The saturation field of the spin-1 Heisenberg bond-alternating chain with biquadratic exchange

Each cell n ∈ ℤ has spins aₙ and bₙ of length 1 (ħ = 1), and

H = H₀ − h Sᶻ_total, with H₀ = Σₙ [−aₙ·bₙ + 2 bₙ·aₙ₊₁ + (aₙ·bₙ)² − 2 (bₙ·aₙ₊₁)²].

Bracket h_sat, the least h at which the polarized state is a ground state.

Bounds and percentage ranges are rounded outwards (lower ends down, upper ends up). Excesses come from the printed numbers.

The polarized state has ⟨H₀⟩ = −1 + 2 × 1 + 1 − 2 × 1 = 0 per cell. A magnon (one spin lowered by a step) of momentum k costs an eigenvalue of h + T, where the Hermitian matrix T has

T_aa = −1, T_bb = −1, T_ab = −1 + 2 e^(−ik).

With u = cos k, det(h + T) = h² − 2h + 4u − 4. This is h(h − 2) at k = 0 and (h − 4)(h + 2) at k = π. Over all k, the largest root in h occurs at k = π. Below it a magnon lowers the energy, so h_sat ≥ h₁ = 4, where det(h + T) = 4(u + 1).

N magnons that change H₀ by E prove h_sat ≥ −E/N. A site named twice is lowered twice. On Bloch sums of the magnon pairs a₁a₁, a₁a₂, b₁b₁ and b₁a₂ with momentum π, H₀ changes by [[−3, 0, 3, −4], [0, −2, 0, −1], [3, 0, −3, 4], [−4, −1, 4, −2]], with lowest level at most −10.0417, so h_sat ≥ 5.0208, above h₁. Each row below limits the span from the first magnon to the last, in sites ordered a₁, b₁, a₂, …, which cramps the larger N.

N | greatest span | states | momentum | mean span | h_sat ≥ | above h₁?
2 | 48 | 98 | π | 0.4 | 5.0433 | yes
3 | 24 | 648 | π | 2.3 | 4.8740 | yes
4 | 12 | 860 | 0 | 2.2 | 5.2617 | yes
5 | 8 | 756 | π | 4.4 | 5.1027 | yes
6 | 6 | 432 | π | 4.2 | 5.2972 | yes

The six magnons favour a₁a₁b₁a₂b₂b₂ (5.8%), a₁a₁b₁b₁b₂b₂ (5.4%) and a₁a₁a₂a₂b₂b₂ (5.4%), with the rest spread over other configurations. A matrix-product state of bond dimension 16 has ⟨H₀⟩ ≤ −10.85236 and ⟨Sᶻ⟩ ≥ 0.00000 per cell, which gives h_sat ≥ (0 + 10.85236)/(2 − 0.00000) ≥ 5.4261.

From above, H is the sum of the translates of

K = −a₁·b₁ + 2 b₁·a₂ + (a₁·b₁)² − 2 (b₁·a₂)² − h[(1/2) (aᶻ₁ + aᶻ₂) + bᶻ₁],

whose polarized state lies below all its states with 1, 2, 3 and 4 magnons beyond h ≈ 5.772, 8.6853, 5.839 and 4.367 respectively (no larger number needs more than the highest of these), so h_sat ≤ 8.686. Longer runs of sites, and added terms that cancel between translates, give these upper bounds:

best cluster tried of each length | equal shares | best terms added | excess over 5.4261 | time
a₁b₁a₂ | 8.686 | 5.566 | 2.6% | 0.04 s
b₁…a₃ | 5.497 | 5.497 | 1.3% | 0.06 s
a₁…a₃ | 7.142 | 5.4343 | 0.15% | 0.2 s
a₁…b₃ | 8.158 | 5.4319 | 0.11% | 1 s

So 5.4261 ≤ h_sat ≤ 5.4319, which exceeds h₁ by 35.6 to 35.8%. The lower bound comes from the matrix-product state, and the upper from the row a₁…b₃, by separate certificates that are not printed.

With coupling g on (bₙ·aₙ₊₁)², and 2, 3 and 4 magnons kept within spans of only 32, 16 and 10 sites, which can understate or hide their binding:

g | h₁ | reached at | from 2 to 4 magnons | best upper bound on a₁…b₃
−0.5 | 4 | k = π | not needed | 4.0001
−1 | 4 | k = π | 4.0820 (N = 4) | 4.1545
−3 | 4 | k = π | 6.7039 (N = 4) | 6.9064
−4 | 4 | k = π | 8.1752 (N = 4) | 8.3916
−6 | 4 | k = π | 11.1457 (N = 4) | 11.3750